A trapped atom with Weyl spin–orbit coupling

A spin-½ particle in three continuum dimensions has H = ½p² + ½r² + 2σ·p + 0.1σ·L, with Pauli matrices σ and ħ = m = 1. Enclose E, the second level of total angular momentum J = 3/2.

Bounds, including intermediate ones, are rounded outwards (lower ones down, upper ones up). Relative gaps and percentages come from the printed numbers.

The oscillator states (n, ℓ) in this sector have ℓ = 1 or 2, and energy 2n + ℓ + 3/2. On them σ·L = 1 and −3. The term in σ·p joins (n, 1) to (n, 2), with the squared element 4(n + 5/2), and (n, 2) to (n + 1, 1), with 4(n + 1). The sector is a chain with energies aᵢ and bonds bᵢ from i to i + 1:
i | n, ℓ | aᵢ | bᵢ²
0 | 0, 1 | 2.6 | 10
1 | 0, 2 | 3.2 | 4
2 | 1, 1 | 4.6 | 14
3 | 1, 2 | 5.2 | 8
4 | 2, 1 | 6.6 | 18
5 | 2, 2 | 7.2 | 12
6 | 3, 1 | 8.6 | 22
7 | 3, 2 | 9.2 | 16
8 | 4, 1 | 10.6 | 26
9 | 4, 2 | 11.2 | 20
10 | 5, 1 | 12.6 | 30
11 | 5, 2 | 13.2 | 24
12 | 6, 1 | 14.6 | 34
13 | 6, 2 | 15.2 | 28

Cutting the chain gives upper bounds. For lower bounds, Cauchy–Schwarz trades each bond b of the tail for shifts −w and −b²/w of its two sites. If the tail then stays above ε, there are at most as many levels below ε as negative pivots dᵢ = aᵢ − ε − bᵢ²/dᵢ₊₁.

Keep 6 sites, with w alternating between 2.4 and 3.4 from b₅ on. Site 6 becomes 8.6 − 3.4 − 12/2.4 ≥ 0.20, and site 7 becomes 9.2 − 2.4 − 22/3.4 ≥ 0.32. Every two sites these rise by 0.33 and 0.82. At ε = 0.19:
  d₅ = 7.01 − 2.4 ≈ 4.61
  d₄ = 6.41 − 18/4.61 ≈ 2.5054
  d₃ = 5.01 − 8/2.5054 ≈ 1.817
  d₂ = 4.41 − 14/1.817 ≈ −3.295
  d₁ = 3.01 + 4/3.295 ≈ 4.224
  d₀ = 2.41 − 10/4.224 ≈ 0.043
With one negative pivot, E ≥ 0.19. The plain cut at ε = 0.52 has
  d₅ = 6.68
  d₄ = 6.08 − 18/6.68 ≈ 3.385389
  d₃ = 4.68 − 8/3.385389 ≈ 2.316904
  d₂ = 4.08 − 14/2.316904 ≈ −1.96255
  d₁ = 2.68 + 4/1.96255 ≈ 4.7182
  d₀ = 2.08 − 10/4.7182 ≈ −0.039
With two negative pivots, E ≤ 0.52.

Keep 12 sites, with w alternating between 2.1 and 2.7 from b₁₁ on. Site 12 becomes 14.6 − 2.7 − 24/2.1 ≥ 0.47142, and site 13 becomes 15.2 − 2.1 − 34/2.7 ≥ 0.50740. Every two sites these rise by 0.095 and 0.52. At ε = 0.21471:
  d₁₁ = 12.98529 − 2.1 ≈ 10.88529
  d₁₀ = 12.38529 − 30/10.88529 ≈ 9.629277
  d₉ = 10.98529 − 20/9.629277 ≈ 8.9082909
  d₈ = 10.38529 − 26/8.9082909 ≈ 7.4666606
  d₇ = 8.98529 − 16/7.4666606 ≈ 6.8424311
  d₆ = 8.38529 − 22/6.8424311 ≈ 5.1700585
  d₅ = 6.98529 − 12/5.1700585 ≈ 4.66423309
  d₄ = 6.38529 − 18/4.66423309 ≈ 2.52613467
  d₃ = 4.98529 − 8/2.52613467 ≈ 1.818396289
  d₂ = 4.38529 − 14/1.818396289 ≈ −3.31380182
  d₁ = 2.98529 + 4/3.31380182 ≈ 4.19236279
  d₀ = 2.38529 − 10/4.19236279 ≈ 0.00000025
With one negative pivot, E ≥ 0.21471. The plain cut at ε = 0.21502 has
  d₁₁ = 12.98498
  d₁₀ = 12.38498 − 30/12.98498 ≈ 10.07462
  d₉ = 10.98498 − 20/10.07462 ≈ 8.999793
  d₈ = 10.38498 − 26/8.999793 ≈ 7.496025
  d₇ = 8.98498 − 16/7.496025 ≈ 6.850515
  d₆ = 8.38498 − 22/6.850515 ≈ 5.173543
  d₅ = 6.98498 − 12/5.173543 ≈ 4.665486
  d₄ = 6.38498 − 18/4.665486 ≈ 2.526861
  d₃ = 4.98498 − 8/2.526861 ≈ 1.818997
  d₂ = 4.38498 − 14/1.818997 ≈ −3.31157
  d₁ = 2.98498 + 4/3.31157 ≈ 4.192866
  d₀ = 2.38498 − 10/4.192866 ≈ −0.000023
With two negative pivots, E ≤ 0.21502.

In exact arithmetic, with gaps relative to the oscillator energy 1:
sites | first w | lower | upper | relative gap | seconds
2 | 2.2 | −0.9 | 6.1 | 7.0 | 0.03
3 | 4.1 | −0.8 | 4.0 | 4.8 | 0.03
4 | 2.9 | −0.3 | 1.5 | 1.8 | 0.04
5 | 4.2 | 0.11 | 0.90 | 0.79 | 0.04
6 | 2.4 | 0.19 | 0.52 | 0.33 | 0.04
8 | 2.2 | 0.212 | 0.266 | 0.054 | 0.04
10 | 2.1 | 0.2146 | 0.2199 | 0.0053 | 0.04
12 | 2.1 | 0.21471 | 0.21502 | 3.1e-4 | 0.04
15 | 2.6 | 0.2147209 | 0.2147230 | 2.1e-6 | 0.04
18 | 2.1 | 0.2147209642 | 0.2147209697 | 5.5e-9 | 0.04

The eigenstate's weights on sites 0 to 11 are about 0.18717, 0.10649, 0.03879, 0.16424, 0.20590, 0.17036, 0.07648, 0.03593, 0.01031, 0.00338, 7.3e-4 and 1.8e-4 (uncertified). Second-order perturbation theory from site 1 gives 3.2 + 10/0.6 − 4/1.4 ≈ 17.010, which is above the best upper bound by 1680% of 1.

The lowest level at four values of J:
J | without σ·p | lower | upper
1/2 | 1.5 | −1.42131 | −1.42130
3/2 | 2.6 | −1.05597 | −1.05596
5/2 | 3.7 | −0.59228 | −0.59227
7/2 | 4.8 | −0.06592 | −0.06591
Of these, J = 1/2 is the lowest.